Weighted clusters for the transverse-field Ising ferromagnet on the columnar dimer square lattice, J = (−1, −0.2, −0.4), h = 1.5

Spins 1/2 with Pauli matrices X, Y, Z sit on the infinite columnar dimer square lattice. Its 2D cell has two sites (A1, A2), and A2(−1,0) is A2 shifted by (−1,0) cells. Each cell's four bonds form three symmetry classes:
class 1, J₁ = −1: A1–A2 (making dimers)
class 2, J₂ = −0.2: A1–A2(−1,0) (making dimers)
class 3, J₃ = −0.4: A1–A1(0,1), A2–A2(0,1) (making chains)
H = Σ J ZᵢZⱼ − h Σ Xᵢ counts each bond once, with h = 1.5. Bound the ground-state energy per site, e.

Bounds are rounded outwards (lower ones down, upper ones up), and a tiny safety margin can shift even round values. Unless stated otherwise, gaps and percentages come from the printed numbers.

Let z₁, z₂, z₃ be the means of ⟨ZZ⟩ over each class and x that of ⟨X⟩ over the sites. Then e = −0.5 z₁ − 0.1 z₂ − 0.4 z₃ − 1.5 x. A site's X term anticommutes with its half of its bonds, of norm 1. Their squares add, so e ≥ −√(1.5² + 1²) ≥ −1.8028.

Any state bounds e from above. These repeat a unit along the given cell vectors, perhaps with commuting or disjoint gates on top, so that interval arithmetic can evaluate them on the infinite lattice.
optimized unit | repeated by | e ≤
two unentangled spins | (1,0) (0,1) | −1.5625 + 10⁻⁶
two spins with 4 commuting gates exp(−iθSᶻSᶻ), one a bond, in local axes | (1,0) (0,1) | −1.6086
one 16-site cluster | (2,−2) (1,3) | −1.6141
one 14-site cluster joined by three 4-site gates | (1,1) (1,−6) | −1.6199

For Anderson's cluster bound, spread one cell's total couplings, −1 for z₁, −0.2 for z₂, −0.8 for z₃ and −3 for x, over the matching terms in a cluster, to make an operator W. Averaged over its symmetry copies, ⟨W⟩ = 2e in the ground state, so e ≥ λ/2 for its lowest eigenvalue λ. The weights can be tuned, and other terms added with weights that cancel over equivalent places, since neither changes that average. These are five of 37 clusters tried with tuned weights, each the best trade-off of bound and simplicity in its size range, except IV, picked as a weaker contrast:
I, A1 with its four neighbours and two further sites: A1, A2(−1,0), A2, A1(0,1), A1(0,−1), A2(0,1), A2(0,−1)
II, a class-1 bond with its six neighbours: A1, A2, A1(1,0), A2(−1,0), A1(0,1), A1(0,−1), A2(0,1), A2(0,−1)
III, a class-1 bond with its six neighbours and two further sites: A1, A2, A1(1,0), A2(−1,0), A1(−1,0), A2(1,0), A1(0,1), A1(0,−1), A2(0,1), A2(0,−1)
IV, a class-2 bond with its six neighbours and two further sites: A1, A2(−1,0), A2, A1(−1,0), A1(1,0), A2(−2,0), A1(0,1), A1(0,−1), A2(−1,1), A2(−1,−1)
V, a square with its eight neighbours: A1, A2, A2(0,1), A1(0,1), A1(0,−1), A2(0,−1), A1(0,2), A2(0,2), A1(1,0), A2(−1,0), A1(1,1), A2(−1,1)

The table has certified lower bounds on e, with the number of free weights in brackets. The gap is from a row's best bound to the best trial state's energy, relative to that energy's magnitude, 1.6199.
cluster | sites | bonds by class | equal weights | tuned weights | added pair terms | added three-site terms | gap | seconds
I | 7 | 3+1+4 | −1.6795 | −1.6462 (6) | −1.6453 (16) | −1.6453 (61) | 1.6% | 0.7
II | 8 | 3+2+4 | −1.7048 | −1.6412 (3) | −1.6408 (5) | −1.6408 (12) | 1.3% | 0.6
III | 10 | 5+2+4 | −1.6877 | −1.6394 (5) | −1.6375 (15) | −1.6374 (50) | 1.1% | 4
IV | 10 | 2+5+4 | −1.7686 | −1.6524 (5) | −1.6512 (15) | −1.6512 (50) | 1.9% | 4
V | 12 | 4+4+8 | −1.6925 | −1.6339 (5) | −1.6322 (20) | not run | 0.76% | 4
On V, tuned weights close 81% of the gap from −1.6925 and added pair terms 2.3%. The 8 sites of II beat the 10 of IV by 0.0104.

Number the sites of V from 1 to 12. Each row's terms share its weight evenly.
for | terms | equal weight | mean in a ground state of that W | tuned weight
z₁ | 1–2, 3–4 | −0.5 | 0.579 | −0.89
z₁ | 5–6, 7–8 | −0.5 | 0.516 | −0.11
z₂ | 1–10, 2–9, 3–11, 4–12 | −0.2 | 0.160 | −0.2
z₃ | 1–4, 2–3 | −0.2 | 0.435 | −0.4
z₃ | 1–5, 2–6, 3–8, 4–7 | −0.4 | 0.390 | −0.41
z₃ | 9–11, 10–12 | −0.2 | 0.214 | 0.01
x | 1, 2, 3, 4 | −1 | 0.739 | −2.59
x | 5, 6, 7, 8 | −1 | 0.815 | −0.37
x | 9, 10, 11, 12 | −1 | 0.966 | −0.04
Equal weights let x be 0.739 on site 1 but 0.966 on the equivalent site 9. Tuning gives these two terms the weights −0.65 and −0.010, and both means become 0.871 in a mixture of the tuned W's lowest states. With these rounded weights, interval Cholesky factorization proves W ≥ −3.2680, so e ≥ −1.6340. The table's −1.6339 comes from a separate certificate, with the weights tuned to seven decimals.

That optimum still tells apart operators that the lattice makes equivalent. Added terms equalize the sets (a) and (b) in turn, each the best of up to four tried, using two of the 15 further free weights.
set | added terms | mean just before its turn | weight
(a) | Z₁Z₁₂, Z₄Z₁₀, Z₃Z₉, Z₂Z₁₁ | 0.176 | −0.087
(a) | Z₅Z₁₀, Z₇Z₁₂, Z₆Z₉, Z₈Z₁₁ | 0.261 | 0.087
(b) | Y₁Y₁₂, Y₄Y₁₀, Y₃Y₉, Y₂Y₁₁ | −0.025 | −0.04
(b) | Y₅Y₁₀, Y₇Y₁₂, Y₆Y₉, Y₈Y₁₁ | 0.004 | 0.04
The nine earlier weights are now −0.957, −0.043, −0.2, −0.4, −0.406, 0.006, −2.784, −0.177, −0.039. With this rounding, W ≥ −3.2649, so e ≥ −1.6325, a gain of 0.0015. With unrounded weights, the two steps bring 77% and 23% of the gain. The table's −1.6322 comes from a separate certificate, with all 20 free weights tuned to seven decimals.

The best lower bound is the table's entry for V with added pair terms, whose certificate isn't printed. So −1.6322 ≤ e ≤ −1.6199, which is 0.0574 to 0.0697 below the unentangled state's −1.5625. Quantum Monte Carlo on 960 sites at temperature 1/10 gives an uncertified −1.6251 ± 0.0005, 58% of the way from the lower bound to the upper.
uncertified mean | optimum of cluster V | best trial state | difference × coefficient in e
z₁ | 0.3961 | 0.3549 | 0.0206
z₂ | 0.2052 | 0.0349 | 0.0170
z₃ | 0.2618 | 0.1885 | 0.0293
x | 0.8726 | 0.9091 | −0.0548
The last column adds up to 0.0121, which differs from cluster V's gap of 0.0123 owing to rounding.

Retuning cluster III, without added terms, at other values of h gives these bounds, beside its uncertified means:
h | e ≥ | z₁ | z₂ | z₃ | x
0 | −1.0001 | 1.00 | 1.00 | 1.00 | 0.00
0.5 | −1.0632 | 0.94 | 0.93 | 0.93 | 0.26
1 | −1.2654 | 0.71 | 0.65 | 0.67 | 0.58
2 | −2.0954 | 0.27 | 0.11 | 0.16 | 0.94
2.5 | −2.5734 | 0.21 | 0.07 | 0.11 | 0.97
3.5 | −3.5507 | 0.15 | 0.04 | 0.07 | 0.98
Used as a trial state at another h, the original ground state has energy e + (−x)(h − 1.5), which can't be below that row's bound. Since e ≤ −1.6199, h = 2 gives x ≤ (−2.0954 + 1.6199)/(−0.5) ≤ 0.951 and h = 1 gives x ≥ (−1.2654 + 1.6199)/0.5 ≥ 0.709.